Partition function of an Ising spin glass on the complete bipartite graph K(4,5)

Spins σ = ±1 on sites a to i have H = −ΣJσσ′ over 20 bonds.
J = 1: bf, bg, bi, ch, de
J = −1: ae, ag, be, bh, ce, cg, df, dg, di
J = 3: af, ah, dh
J = −3: ai, cf, ci
Bound ln Z at kT = 4.

Bounds are rounded outwards (lower ones down, upper ones up), and the gaps between them come from the printed numbers.

As a trial state, keep only the tree ag, ah, ai, bi, ce, cf, ci, dh. Correlations multiply along it, with t₁ = tanh(1/4) = 0.2449 and t₃ = tanh(3/4) = 0.6351, so the other bonds' J⟨σσ⟩ are: ae via ic, t₁t₃²; af via ic, −3t₃³; be via ic, −t₁²t₃; bf via ic, t₁t₃²; bg via ia, t₁²t₃; bh via ia, t₁t₃²; cg via ia, t₁t₃²; ch via ia, t₃³; de via haic, −t₁t₃⁴; df via haic, t₃⁵; dg via ha, t₁t₃²; di via ha, t₃³. Gibbs–Bogoliubov adds (5t₁t₃² − t₃³ − t₁t₃⁴ + t₃⁵)/T to 9 ln 2 + 3 ln cosh(1/4) + 5 ln cosh(3/4), so ln Z ≥ 7.697. Retuning the tree's correlations gives 7.854, with ag moving most, to −0.59.

If a random tree contains each bond with probability ρ, then H is the mean of tree models with couplings J/ρ, and convexity bounds ln Z from above. With the three trees
af, ai, bi, ce, ch, df, dg, dh
ae, af, be, bg, bh, cf, ci, dh
ag, ah, bf, cf, cg, ci, de, di
equally likely, ln Z ≤ 9 ln 2 + (14/3) ln cosh(3/4) + (8/3) ln cosh(9/8) + (2/3) ln cosh(9/4) ≤ 9.908. Weighting all spanning trees by Π|J| makes ρ = |J| times the effective resistance: it runs from about 0.25 on ch to about 0.61 on dh. The unrounded values give 9.848.

Any n sites can hold Σρ ≤ n − 1, and within that limit the best ρ evens out |J|/ρ. Taking the densest part each time, and then contracting it, gives the bonds among a, c, d, f, h, i, with Σ|J| = 21 for five tree bonds; then the rest, with Σ|J| = 11 for three tree bonds. So ln Z ≤ 9 ln 2 + 5 ln cosh(21/20) + 3 ln cosh(11/12) ≤ 9.716, whatever the signs.

Splitting Z by the relative signs of some spins merges them into one, which feels the sum of their fields. Each line bounds one branch's ln Z with its own best ρ, after any constant ΣJσσ′/T among the merged spins.
a = c: field −2e − 2g + 4h − 6i; 8 ln 2 + ln cosh(3/2) + 2 ln cosh(1) + 3 ln cosh(5/6) + ln cosh(1/2) ≤ 8.328
a = −c: field 6f + 2h; 8 ln 2 + ln cosh(3/2) + 2 ln cosh(3/4) + 4 ln cosh(1/2) ≤ 7.398
a = c = d: field −e − f − 3g + 7h − 7i; 7 ln 2 + 2 ln cosh(7/4) + 2 ln cosh(3/4) + 2 ln cosh(1/2) ≤ 7.782
a = c = −d: field −3e + f − g + h − 5i; 7 ln 2 + ln cosh(5/4) + ln cosh(3/4) + 4 ln cosh(1/2) ≤ 6.227
a = −c = d: field e + 5f − g + 5h − i; 7 ln 2 + 2 ln cosh(5/4) + 4 ln cosh(1/2) ≤ 6.604
a = −c = −d: field −e + 7f + g − h + i; 7 ln 2 + ln cosh(7/4) + 5 ln cosh(9/20) ≤ 6.429
a = c = d = b: field −2e − 2g + 6h − 6i; 6 ln 2 + 2 ln cosh(3/2) + 2 ln cosh(1/2) ≤ 6.110
a = c = d = −b: field −2f − 4g + 8h − 8i; 6 ln 2 + 2 ln cosh(2) + ln cosh(1) + ln cosh(1/2) ≤ 7.363
a = c = −d = b: field −4e + 2f − 4i; 6 ln 2 + 2 ln cosh(1) + ln cosh(1/2) ≤ 5.147
a = c = −d = −b: field −2e − 2g + 2h − 6i; 6 ln 2 + ln cosh(3/2) + 3 ln cosh(1/2) ≤ 5.375
a = −c = d = b: field 6f + 4h; 6 ln 2 + ln cosh(3/2) + ln cosh(1) ≤ 5.449
a = −c = d = −b: field 2e + 4f − 2g + 6h − 2i; 6 ln 2 + ln cosh(3/2) + ln cosh(1) + 3 ln cosh(1/2) ≤ 5.809
a = −c = −d = b: field −2e + 8f + 2g − 2h + 2i; 6 ln 2 + ln cosh(2) + 4 ln cosh(1/2) ≤ 5.965
a = −c = −d = −b: field 6f; 6 ln 2 + ln cosh(3/2) ≤ 5.015
The table sums Z over the branches, giving each its own retuned tree for the lower bound. The spins are picked greedily for the upper bound, in an untimed search. Gaps are relative to ln Z − 9 ln 2, which by enumeration is 1.928.
spins merged | ln Z ≥ | ln Z ≤ | gap | time
ac | 8.041 | 8.661 | 32% | 0.08 s
acd | 8.098 | 8.358 | 13% | 0.1 s
acdb | 8.166 | 8.167 | 0.052% | 0.01 s

Of 60 rings of 4 bonds, 24 are frustrated. Enumeration gives the levels −22 (×4), −18 (×4), −16 (×8), −14 (×4), … and ln Z = 8.166. Bethe's choice ρ = 1 gives 8.221, which the bounds already show to be too high. At other temperatures, without branching, ln Z is bounded as follows.
T | tree ≥ | exact | reweighted ≤
16 | 6.33 | 6.37 | 6.49
8 | 6.61 | 6.75 | 7.21
2 | 12.57 | 12.67 | 16.85
1 | 23.40 | 23.41 | 32.70